Proving the ground-state spin of a wheel with 6 spokes as the repulsion varies

The seven sites have one orbital each, and the 12 bonds are 1–2–…–7, 1–6, 1–7, 2–7, 3–7, 4–7 and 5–7. The Hamiltonian is H = −t Σ hᵢⱼ + Σ εᵢnᵢ + U Σ nᵢ↑nᵢ↓, where hᵢⱼ = Σσ (c†ᵢσ cⱼσ + h.c.) hops along a bond. Here t = −1, so energies are in units of |t|. The site energy εᵢ is 1 on sites 1, 2, 3, 4, 5 and 6, and 0 elsewhere.

E(S) is the finite model's lowest energy with four electrons and total spin S. Which spin is lowest at each point of 2 ≤ U ≤ 12?

Lower bounds are rounded down, intervals where the spin is proved are rounded inwards, and those that contain a crossing outwards. Percentages come from the printed intervals.

The one-electron levels are −1.372, −1, 0 (twice), 2 (twice) and 4.372, so four free electrons close a shell below a gap of 1.000. Values on a grid prove nothing in between, but each E is a minimum of functions linear in U, and so is concave. It therefore lies above the chord through any two lower bounds, between their points, and below the straight line ⟨H(U)⟩ of any one trial state, whose slope is that state's number of doubly occupied sites. The lower bounds below come from verified Cholesky factorizations (the numbers of multiplets are 196 for S = 0, 210 for S = 1 and 35 for S = 2; 0.3 s in all), and the lines from the lowest state at each point, rounded upwards.

U | E(0) ≥ | line above E(0) | E(1) ≥ | line above E(1) | E(2) ≥ | line above E(2)
2 | −3.3562 | −4.4812 + 0.5626U | −2.8290 | −3.2063 + 0.1887U | −2.3723 | −2.3722
3.6 | −2.6027 | −3.9943 + 0.3866U | −2.5953 | −2.9968 + 0.1116U | −2.3723 | −2.3722
4 | −2.4555 | −3.855 + 0.35U | −2.5533 | −2.9484 + 0.0989U | −2.3723 | −2.3722
6 | −2.2154 | −2.6356 + 0.0701U | −2.4021 | −2.7464 + 0.0574U | −2.3723 | −2.3722
6.8 | −2.1641 | −2.5621 + 0.0586U | −2.3603 | −2.6832 + 0.0475U | −2.3723 | −2.3722
12 | −1.9698 | −2.255 + 0.0238U | −2.2066 | −2.4256 + 0.0183U | −2.3723 | −2.3722

The lines above E(1) from U = 4 and 6 meet at U ≈ 4.8675, at a height of −2.4670. The nearest rival chord, under E(2), is at −2.3723 there and clears both ends too, so S = 1 on that whole interval. Between U = 3.6 and 4, the chord under E(1) minus the line −3.9943 + 0.3866U above E(0) goes from 0.00724 to −0.1054, which gives S = 0 from 3.6 up to 3.625. Between U = 6 and 6.8, the chord under E(2) minus the line −2.7464 + 0.0574U above E(1) goes from 0.0297 to −0.01622, which gives S = 1 from 6 up to 6.517. Between U = 6.8 and 6, the chord under E(1) minus the line −2.3722 above E(2) goes from 0.0119 to −0.0299, which gives S = 2 from 6.8 down to 6.573. The points were chosen one at a time, each near the middle of a long stretch that was still open. Using every interval's chords and the lines from its two ends, they decide this much:

point added | proved | share of the range left open
2 and 12 | S = 0 on (2, 3.05); S = 2 on (9.34, 12) | 63%
6 | S = 0 on (2, 3.15); S = 1 on (5.19, 6.51); S = 2 on (6.92, 12) | 25%
4 | S = 0 on (2, 3.53); S = 1 on (3.73, 6.51); S = 2 on (6.92, 12) | 6.1%
6.8 | S = 0 on (2, 3.53); S = 1 on (3.73, 6.54); S = 2 on (6.58, 12) | 2.4%
3.6 | S = 0 on (2, 3.625); S = 1 on (3.63, 6.545); S = 2 on (6.573, 12) | 0.33%

The singlet and the triplet cross somewhere in 3.625 ≤ U ≤ 3.630. At U = 3.6 their lines' slopes are 0.3866 and 0.1116, so raising U favours the triplet. The triplet and the quintet cross somewhere in 6.545 ≤ U ≤ 6.573. At U = 6.8 their lines' slopes are 0.0475 and 0, so raising U favours the quintet.